Casimir inequalities for a spin-(3/2, ½) Heisenberg strip with two sites, one hexagon and two heptagons per cell

Each cell n ∈ ℤ has spins aₙ and bₙ of lengths 3/2 and ½ (ħ = 1), and

H = Σₙ [−2 (aₙ·bₙ₊₁ + bₙ·aₙ₊₂) + aₙ·aₙ₊₂].

Bound the ground-state energy per cell, e, in exact rationals by adding angular momenta.

Bounds are rounded outwards (lower ones down, upper ones up), but a fraction's decimal after ≈ is rounded to the nearest. The gap and percentages come from the printed bounds, and the one after “at most” is rounded up.

Averaged over n, let x = ⟨aₙ·bₙ₊₁ + bₙ·aₙ₊₂⟩/2 and y = ⟨aₙ·aₙ₊₂⟩, so that e = −4x + y. A block here is two groups of spins, with one coupling inside each and one between them. The pairs in a group of total length A add up to [A(A + 1) − Σs(s + 1)]/2, and groups of lengths A ≥ B have a scalar product in [−B(A + 1), AB]. A block's lowest level, averaged over its images under the lattice's symmetries, is a linear inequality on the means, and a linear program combines these.

Single bonds give x ≤ 3/4 and y ≥ −15/4, so e ≥ −3 − 15/4 = −27/4 = −6.75.

Blocks of three spins:
- a₃·(a₁ + a₅) ≥ −3/2×(3 + 1), so y ≥ −3 (the last optimum had −15/4).
Then e = −4x + y ≥ −3 − 3 = −6. An optimal point is x = 3/4, y = −3. Such blocks of four, five or six gain nothing in x and y alone.

Bring in the uncoupled p = ⟨aₙ·aₙ₊₁⟩, q = ⟨aₙ·aₙ₊₃⟩ and r = ⟨aₙ·aₙ₊₄⟩, which must cancel in the end:
- With a₁ + a₄ of length 0, 1, 2 or 3, −6 b₂·(a₁ + a₄) + a₁·a₄ is at least 0 − 15/4 = −15/4, −3 − 11/4 = −23/4, −6 − 3/4 = −27/4 or −9 + 9/4 = −27/4, so −12x + q ≥ −27/4.
- Of the 16 choices of length for a₁ + a₅ and a₂ + a₄, −4 (a₁ + a₅)·(a₂ + a₄) + a₁·a₅ + 6 a₂·a₄ is least at (0, 0), (3, 1) and (3, 2), the first giving 0 − 15/4 − 45/2 = −105/4, so 6y − 8p − 8q + r ≥ −105/4.
- Of the 20 choices of length for a₁ + a₃ + a₅ and a₂ + a₄, −28 (a₂ + a₄)·(a₁ + a₃ + a₅) + 24 (a₁·a₃ + a₁·a₅ + a₃·a₅) + 19 a₂·a₄ is least at (½, 0), (5/2, 3) and (7/2, 3), the first giving 0 − 126 − 285/4 = −789/4, so 67y − 112p − 56q + 24r ≥ −789/4.
- With a₁ + a₅ of length 0, 1, 2 or 3, 2 a₃·(a₁ + a₅) + a₁·a₅ is at least 0 − 15/4 = −15/4, −5 − 11/4 = −31/4, −9 − 3/4 = −39/4 or −12 + 9/4 = −39/4, so 4y + r ≥ −39/4.
- With a₁ + a₂ of length 0, 1, 2 or 3, −2 a₅·(a₁ + a₂) + a₁·a₂ is at least 0 − 15/4 = −15/4, −3 − 11/4 = −23/4, −6 − 3/4 = −27/4 or −9 + 9/4 = −27/4, so p − 2q − 2r ≥ −27/4.
Then e = (1/3)(−12x + q) + (3/776)(6y − 8p − 8q + r) + (1/1164)(67y − 112p − 56q + 24r) + (535/2328)(4y + r) + (37/291)(p − 2q − 2r) ≥ −9/4 − 315/3104 − 263/1552 − 6955/3104 − 333/388 = −4361/776 ≈ −5.6198. An optimal point is x = 2275/3104, y = −1043/388, p = −127/194, q = 1587/776, r = 389/388.

All two-group blocks of up to six among nine consecutive spins (ordered a₁, b₁, a₂, …), with 12 unknowns, give e ≥ −629/112 ≈ −5.6161 from 7 inequalities, a separate certificate that is not printed. The uncoupled p, q and r were picked with hindsight, by trying subsets of the means in this program's certificate.

From above, take products of blocks in which two groups at full length are coupled to their least total spin. The projection theorem gives the moments, and a bond between blocks has their product. Periods of 1, 2, 3 and 4 cells were searched.
- Single spins, repeated every three cells: point a₁, b₁, b₂, a₃ up and a₂, b₃ down. Then x = 3/4 and y = (9/4 − 2×9/4)/3 = −3/4, so e ≤ −15/4 = −3.75.
- Pairs: nothing lower was found.
- Up to five spins, repeated every three cells: couple a₁ + b₂ + b₃ + a₅ (spin 4) with a₃ to total spin 5/2, pointing up, so that, for example, ⟨b₂·a₃⟩ = −15/16, ⟨a₁·a₃⟩ = −45/16, ⟨bᶻ₂⟩ = 25/56, ⟨aᶻ₁⟩ = 75/56 and ⟨aᶻ₃⟩ = −15/14; point b₁ down. Then x = (2×3/4 + 2×1875/3136 + 2×15/28)/6 = 1969/3136 and y = (−2×45/16 + 5625/3136)/3 = −4005/3136, so e ≤ −11881/3136 ≈ −3.7886.

Numerically, locally translation-invariant density matrices on 8 spins certify e ≥ −5.605 (2 s for the best cluster tried), and a matrix-product state of bond dimension 32 certifies e ≤ −5.044 (1 s). The gap between the rational bounds −629/112 (from all two-group blocks) and −11881/3136 is 1.83, about 36% of |e| ≈ 5.044. By the numerical bounds, the rational lower bound's own error is at most 32% of that gap.

The matrix-product state has x = 0.6486, y = −2.4502, p = −0.4605, q = 1.2025 and r = 1.3958 (uncertified). Its excess over −4361/776, which includes its own error, is the sum of each inequality's slack times its multiplier:

inequality | slack | multiplier | product
−12x + q ≥ −27/4 | 0.1693 | 1/3 | 0.0564
6y − 8p − 8q + r ≥ −105/4 | 7.0086 | 3/776 | 0.0271
67y − 112p − 56q + 24r ≥ −789/4 | 50.8218 | 1/1164 | 0.0437
4y + r ≥ −39/4 | 1.3450 | 535/2328 | 0.3091
p − 2q − 2r ≥ −27/4 | 1.0929 | 37/291 | 0.1390

These products, from the rounded means, add up to 0.5753.